Testing a trial state with one node for a cubic potential in three dimensions

A particle in three dimensions has H = −∇² + V with V = 4r³ (ħ²/2m = 1). E₀ < E₁ < … are its levels among radial states. Here ∇²ψ = ψ″ + 2ψ′/r, with weight r². The state ψ = (r − 3/4)φ with φ = r e^(−3r) has as many nodes as the eigenfunction of E₁, and mean energy C. Prove or refute the claim E₁ ≤ C.

Bounds are rounded outwards (lower ones down, upper ones up), and C is rounded towards E₁. Gaps and percentages come from the rounded numbers as printed.

The variational principle covers the trial state only if it is orthogonal to the exact lowest state. Here ψ′/φ = −3r + 17/4 − 3/(4r). Averaging over the normalized φ², ⟨rⁿ⁺¹⟩/⟨rⁿ⟩ = (n + 5)/6, so ⟨1/r²⟩ = 3, ⟨1/r⟩ = 3/2, ⟨r⟩ = 5/6, ⟨r²⟩ = 5/6, ⟨r³⟩ = 35/36, ⟨r⁴⟩ = 35/27 and ⟨r⁵⟩ = 35/18. Then
  norm = ⟨r² − 3r/2 + 9/16⟩ = 5/6 − 5/4 + 9/16 = 7/48
  kinetic = ⟨9r² − 51r/2 + 361/16 − 51/(8r) + 9/(16r²)⟩ = 15/2 − 85/4 + 361/16 − 153/16 + 27/16 = 15/16
  potential = ⟨4r⁵ − 6r⁴ + 9r³/4⟩ = 70/9 − 70/9 + 35/16 = 35/16
so C = (15/16 + 35/16)/(7/48) = 150/7 > 21.4.

The harmonic potential V₀ = 25r²/4 has levels eₙ = (5/2)(4n + 3). Since
  V − V₀ + 7/3 = 4r³ − 25r²/4 + 7/3 = (r − 1)²(4r + 1) + (3/4)(r − 4/3)² ≥ 0
min–max gives E₁ ≥ 35/2 − 7/3 = 91/6.

A second Ritz value is always an upper bound. Take φ = r² e^(−9r/2) and the orthogonal χ = (r − 7/9)φ. Matrix elements are taken as (g, Hh) = ∫(g′h′ + Vgh). Averaging over the normalized φ², ⟨rⁿ⁺¹⟩/⟨rⁿ⟩ = (n + 7)/9, so ⟨1/r²⟩ = 27/10, ⟨1/r⟩ = 3/2, ⟨r⟩ = 7/9, ⟨r²⟩ = 56/81, ⟨r³⟩ = 56/81, ⟨r⁴⟩ = 560/729 and ⟨r⁵⟩ = 6160/6561. Then
  (φ, Hφ) = ⟨4r³ + 81/4 − 18/r + 4/r²⟩ = 224/81 + 81/4 − 27 + 54/5 = 11041/1620
  (φ, Hχ) = ⟨4r⁴ − 28r³/9 + 81r/4 − 153/4 + 20/r − 28/(9r²)⟩ = 2240/729 − 1568/729 + 63/4 − 153/4 + 30 − 42/5 = 53/2430
  (χ, Hχ) = ⟨4r⁵ − 56r⁴/9 + 196r³/81 + 81r²/4 − 117r/2 + 225/4 − 182/(9r) + 196/(81r²)⟩ = 24640/6561 − 31360/6561 + 10976/6561 + 14 − 91/2 + 225/4 − 91/3 + 98/15 = 209779/131220
  ‖χ‖² = ⟨r² − 14r/9 + 49/81⟩ = 56/81 − 98/81 + 49/81 = 7/81
The Ritz values solve (E − 11041/1620)(E − 209779/11340) = 2809/510300, so E₀ ≤ 143533/11340 − √((11041/1890)² + 2809/510300) < 6.9 and E₁ ≤ 143533/11340 + √((11041/1890)² + 2809/510300) < 18.5. That is less than C, so the claim is true here.

So 15.1 ≤ E₁ ≤ 18.5, a gap of 32% of the spacing E₁ − E₀ (10.6). Numerically (uncertified) E₁ ≈ 16.58. On the same scale the lower bound misses it by 14%, and the upper by 18%.